Sharing out the kinetic energy in He₂H₆⁹⁺ as a piece of the diamond lattice

Nuclei 1–8, of charges 1, 2, 1, 1, 1, 1, 2, 1, are fixed at (0,1,4), (1,2,3), (2,1,2), (2,3,0), (3,0,3), (3,2,1), (4,3,2) and (5,4,1), in units of 0.5/√3. An electron in ℝ³, at distances r₁, …, r₈ from them, has H = −½Δ − 1/r₁ − 2/r₂ − 1/r₃ − 1/r₄ − 1/r₅ − 1/r₆ − 2/r₇ − 1/r₈ in atomic units. How well do fragments of fewer than 8 nuclei bound its ground energy E from below?

Bounds are rounded outwards (lower ones down, upper ones up). Gaps, and the percentages of them closed, come from the printed bounds.

The point group C₂ makes the sites within {1,8}, {2,7}, {3,6} and {4,5} equivalent. The distances are
site | to 1 | to 2 | to 3 | to 4 | to 5 | to 6 | to 7 | to 8
1 | 0 | 0.5 | 0.816 | 1.41 | 0.957 | 1.26 | 1.41 | 1.89
2 | 0.5 | 0 | 0.5 | 0.957 | 0.816 | 0.816 | 0.957 | 1.41
3 | 0.816 | 0.5 | 0 | 0.816 | 0.5 | 0.5 | 0.816 | 1.26
4 | 1.41 | 0.957 | 0.816 | 0 | 1.26 | 0.5 | 0.816 | 0.957

If H is an average of Hamiltonians with charges on fewer sites, E is at least the average of their ground energies, since H's ground state is a trial state for each of these fragments. If each fragment's weight is shared among its images under C₂, it's enough to match the total charges 2 on {1,8}, 4 on {2,7}, 2 on {3,6} and 2 on {4,5}. Single atoms do best with charge 10 each and the weights 1/5, 2/5, 1/5 and 1/5, which gives E ≥ −50. For more sites, a search with linear programs picks weights, and charges in steps of 0.5. Beyond pairs it skips some sets of sites, favouring the most spread out. Pairs are certified in spheroidal coordinates, larger fragments by Birman–Schwinger.

With nearest-neighbour pairs:
−½Δ − 4/r₁ − 6/r₂ (sites 0.5 apart) ≥ −26.61, weight 1/2
−½Δ − 6/r₂ − 4/r₃ (sites 0.5 apart) ≥ −26.61, weight 1/6
−½Δ − 4/r₃ − 6/r₅ (sites 0.5 apart) ≥ −26.61, weight 1/3
The charges add up: (1/2)(4) = 2 on {1,8}; (1/2)(6) + (1/6)(6) = 4 on {2,7}; (1/6)(4) + (1/3)(4) = 2 on {3,6}; (1/3)(6) = 2 on {4,5}. So E ≥ −(1/2)(26.61) − (1/6)(26.61) − (1/3)(26.61) ≥ −26.61.

With all pairs:
−½Δ − 5/r₁ − 5/r₆ (sites 1.26 apart) ≥ −16.72, weight 2/5
−½Δ − 5/r₂ − 5/r₇ (sites 0.957 apart) ≥ −18.43, weight 2/5
−½Δ − 5/r₄ − 5/r₅ (sites 1.26 apart) ≥ −16.72, weight 1/5
The charges add up: (2/5)(5) = 2 on {1,8}; (2/5)(10) = 4 on {2,7}; (2/5)(5) = 2 on {3,6}; (1/5)(10) = 2 on {4,5}. So E ≥ −(2/5)(16.72) − (2/5)(18.43) − (1/5)(16.72) ≥ −17.41.

With triples:
−½Δ − 3/r₁ − 3.5/r₃ − 4/r₈ (sites 0.816, 1.89, 1.26 apart) ≥ −13.38, weight 123/847
−½Δ − 3.5/r₁ − 2.5/r₅ − 3.5/r₆ (sites 0.957, 1.26, 0.816 apart) ≥ −12.88, weight 34/121
−½Δ − 2.5/r₂ − 2.5/r₃ − 3.5/r₇ (sites 0.5, 0.957, 0.816 apart) ≥ −13.23, weight 171/847
−½Δ − 3/r₂ − 3/r₃ − 4/r₇ ≥ −16.61, weight 1/847
−½Δ − 4/r₂ − 3.5/r₄ − 3.5/r₇ (sites 0.957, 0.957, 0.816 apart) ≥ −16.65, weight 314/847
The charges add up: (123/847)(7) + (34/121)(3.5) = 2 on {1,8}; (171/847)(6) + (1/847)(7) + (314/847)(7.5) = 4 on {2,7}; (123/847)(3.5) + (34/121)(3.5) + (171/847)(2.5) + (1/847)(3) = 2 on {3,6}; (34/121)(2.5) + (314/847)(3.5) = 2 on {4,5}. So E ≥ −(123/847)(13.38) − (34/121)(12.88) − (171/847)(13.23) − (1/847)(16.61) − (314/847)(16.65) ≥ −14.43.

With quadruples:
−½Δ − 3/r₁ − 2.5/r₃ − 1.5/r₄ − 3/r₇ (sites 0.816, 1.41, 1.41, 0.816, 0.816, 0.816 apart) ≥ −12.99, weight 2/3
−½Δ − 2.5/r₂ − 2.5/r₃ − 3.5/r₇ (sites 0.5, 0.957, 0.816 apart) ≥ −13.23, weight 2/15
−½Δ − 3/r₂ − 2.5/r₄ − 2.5/r₅ − 3/r₇ (sites 0.957, 0.816, 0.957, 1.26, 0.816, 0.957 apart) ≥ −14.86, weight 1/5
The charges add up: (2/3)(3) = 2 on {1,8}; (2/3)(3) + (2/15)(6) + (1/5)(6) = 4 on {2,7}; (2/3)(2.5) + (2/15)(2.5) = 2 on {3,6}; (2/3)(1.5) + (1/5)(5) = 2 on {4,5}. So E ≥ −(2/3)(12.99) − (2/15)(13.23) − (1/5)(14.86) ≥ −13.40.

All 8 nuclei together, with 9 Sturmian shells each, give −12.916 ≤ E ≤ −12.893 in 1.6 s. Gaps are measured from −12.893.
fragments | site sets tried | lower | gap/(−E) | previous gap closed | added time
atoms | 4 | −50 | 288% | – | –
nearest-neighbour pairs | 4 | −26.61 | 106% | 63% | 0.6 s
all pairs | 16 | −17.41 | 35% | 67% | 0.7 s
triples | 16 | −14.43 | 12% | 66% | 17 s
quadruples | 13 | −13.40 | 3.9% | 67% | 26 s

By weight, the chosen pairs are 1.14 apart, against 0.933 over all 28 pairs. Searching again without one pair and its equivalents takes −17.41 to −17.75 for {4,5}, −17.71 for {1,6} and −17.71 for {2,7}. The pair bound lets each fragment choose its own state, with these uncertified moments:
state | ⟨−½Δ⟩ | ⟨1/r⟩ at 1,8 | ⟨1/r⟩ at 2,7 | ⟨1/r⟩ at 3,6 | ⟨1/r⟩ at 4,5
{1,6}, charges 5, 5 | 11.6 | 2.83 | – | 2.83 | –
{2,7}, charges 5, 5 | 11.0 | – | 2.94 | – | –
{4,5}, charges 5, 5 | 11.6 | – | – | – | 2.83
all 8 | 3.7 | 1.12 | 1.86 | 2.05 | 1.40
On average they pay 11.4 of kinetic energy for 28.8 of attraction, where the real state pays 3.7 for 16.6.